Band minimum with Rashba spin–orbit coupling and a Zeeman term, in a rectangular lattice with plane group p2gg

A spin-½ particle in the infinite plane has H = p² + 1.5 p₁σy − 1.5 p₂σx + 0.4 σz + V, where p₁ and p₂ are the components of −i∇ along ∇x and across it (on the side of ∇y), and

V = −C₁ + 0.8 C₂ + 0.6 C₃
C₁ = cos x cos y
C₂ = cos 2x
C₃ = sin 2x sin y

The coordinates are the phases bᵢ·r of the cell's reciprocal basis, so ∇² = ∂x² + 1.5∂y², with energies in units of ħ²b₁²/2m. Reciprocal vectors G = (h, j) have integer entries, and |G|² = h² + 1.5j². Bound its least energy E₁ over all Bloch vectors.

Bounds are rounded outwards (lower ones down, upper ones up), and squared distances are rounded up. Percentages come from the printed numbers.

Term by term V ≥ −(1×1 + 0.8×1 + 0.6×1) = −2.4, and subdividing the cell proves V ≥ v = −1.14. First bound E₀, the least energy of p² + V, whose eigenfunction is positive and so fully symmetric.

function | t = p² | mean square
f₁ = 1 | 0 | 1
f₂ = cos x cos y | 2.5 | 1/4
f₃ = cos 2x | 4 | 1/2
f₄ = sin 2x sin y | 5.5 | 1/4
f₅ = cos 2y | 6 | 1/2
f₆ = sin x sin 2y | 7 | 1/4
f₇ = cos 2x cos 2y | 10 | 1/4
f₈ = cos 3x cos y | 10.5 | 1/4
f₉ = sin 3x sin 2y | 15 | 1/4

C₁f₁ = f₂
C₂f₁ = f₃
C₃f₁ = f₄
Vf₁ = −f₂ + 0.8 f₃ + 0.6 f₄
C₁f₂ = (1/4) f₁ + (1/4) f₃ + (1/4) f₅ + (1/4) f₇
C₂f₂ = (1/2) f₂ + (1/2) f₈
C₃f₂ = (1/4) f₆ + (1/4) f₉
Vf₂ = −0.25 f₁ + 0.4 f₂ − 0.25 f₃ − 0.25 f₅ + 0.15 f₆ − 0.25 f₇ + 0.4 f₈ + 0.15 f₉

Orthogonal to f₁ and f₂, p² + V ≥ t + v ≥ 4 − 1.14 = 2.86. So E = −0.188 is a lower bound if the Schur complement of p² + V − E on f₁ and f₂ is nonnegative. Each other function lowers that by at most the product of its couplings over t + v − E, which leaves [[a, b], [b, c]], with
a = 0.188 − 0.32/3.048 − 0.09/4.548 ≥ 0.0632
c = 0.772 − 0.03125/3.048 − 0.03125/5.048 − 0.005625/6.048 − 0.015625/9.048 − 0.04/9.548 − 0.005625/14.048 ≥ 0.7483
|b| = |−0.25 + 0.1/3.048| ≤ 0.2172
As a > 0 and ac ≥ b², E₀ ≥ −0.188. From above, f₁ + u f₂ has energy (−0.5 u + 0.725 u²)/(1 + 0.25 u²), and u = 0.34 gives E₀ ≤ −0.083. More functions give −0.1621 ≤ E₀ ≤ −0.1620.

Without V the least energy is min [p² − √(2.25 p² + 0.16)] = −2281/3600, so E₁ ≥ −1.774. Multiplying the minimizing spinor plane wave by that eigenfunction gives E₁ ≤ E₀ − 2281/3600 ≤ −0.795. Completing squares, H = (p₁ + 0.75σy)² + (p₂ − 0.75σx)² − 1.125 + 0.4σz + V. A gauge field, even a matrix one, can't bring the kinetic energy below that of the spinor's modulus, so this diamagnetic inequality gives E₁ ≥ E₀ − 1.125 − 0.4 ≥ −1.688. Or give a share s of p² to the spin terms and the rest to V, and add the two parts' least energies. These rows include the best of s = 0.1, 0.2, …, 0.9:

s | spin part ≥ | lattice part ≥ | E₁ ≥
0.6 | −0.981 | −0.313 | −1.294
0.8 | −0.761 | −0.453 | −1.214

V's symmetries, with the spin turned to match and time reversed for each reflection, leave 1/4 of the zone, a quadrilateral with corners Γ = (0, 0), X = (1/2, 0), Y = (0, 1/2) and S = (1/2, 1/2). Keep 142 spinor waves, and use H ≥ p² − 1.5 |p| − 1.54 on the rest, with |p| ≥ |G| − max |k|, in a Schur complement at energy 0.7, to get a lower matrix. Cut the domain into cells, and let μ be the lower matrix's least eigenvalue at k, which is at most the lowest band there. For any point c, μ − |k − c|² is concave in k, so its least value at the corners bounds the whole cell. With rounded entries, eight triangles give E₁ ≥ −0.943:

corners | μ there | c | squared distance to c | least difference
Γ, (0, 1/4), (1/4, 1/4) | −0.853, −0.915, −0.904 | (0.1, 0.21) | 0.077, 0.013, 0.025 | −0.930
Γ, X, (1/4, 1/4) | −0.853, −0.829, −0.904 | (0.23, 0.13) | 0.079, 0.099, 0.022 | −0.932
(0, 1/4), Y, (1/8, 3/8) | −0.915, −0.900, −0.919 | (0.01, 0.36) | 0.019, 0.030, 0.014 | −0.934
(0, 1/4), (1/8, 3/8), (1/4, 1/4) | −0.915, −0.919, −0.904 | (0.1, 0.3) | 0.014, 0.010, 0.027 | −0.931
(1/4, 1/4), Y, (1/4, 1/2) | −0.904, −0.900, −0.894 | (0.13, 0.37) | 0.036, 0.043, 0.040 | −0.943
(1/4, 1/4), (1/4, 1/2), S | −0.904, −0.894, −0.882 | (0.35, 0.36) | 0.029, 0.040, 0.052 | −0.934
(1/4, 1/4), X, (1/2, 1/4) | −0.904, −0.829, −0.860 | (0.31, 0.19) | 0.009, 0.091, 0.042 | −0.920
(1/4, 1/4), (1/2, 1/4), S | −0.904, −0.860, −0.882 | (0.36, 0.36) | 0.031, 0.038, 0.049 | −0.935

Ritz's value at (0, 11/32), found by the bisection below, gives E₁ ≤ −0.92230. The slack is the distance to the best upper bound, as a share of E₀ − E₁ ≈ 0.760. Now bisect the worst cell repeatedly, each half keeping its parent's bound if that is better. Here the corner values and distances aren't rounded.

method | E₁ ≥ | slack | time
diamagnetic | −1.688 | 101% | –
sharing, s = 0.8 | −1.214 | 38% | –
two triangles | −1.026 | 14% | 33 ms
eight triangles | −0.941 | 2.5% | 0.2 s
30 triangles | −0.92248 | 0.024% | 0.9 s

So −0.92248 ≤ E₁ ≤ −0.92230. At Γ the band is at least −0.853, so the minimum isn't there. The spin terms gain between 1.19 and 1.21 times what they do without V. At other couplings:

spin–orbit terms times | E₀ − E₁ | without V | a near-best k
0.5 | [0.418, 0.419] | 0.400 | (0, 0)
1 | [0.760, 0.761] | 0.634 | (0, 0.34)
1.5 | [1.509, 1.511] | 1.297 | (0.22, 0)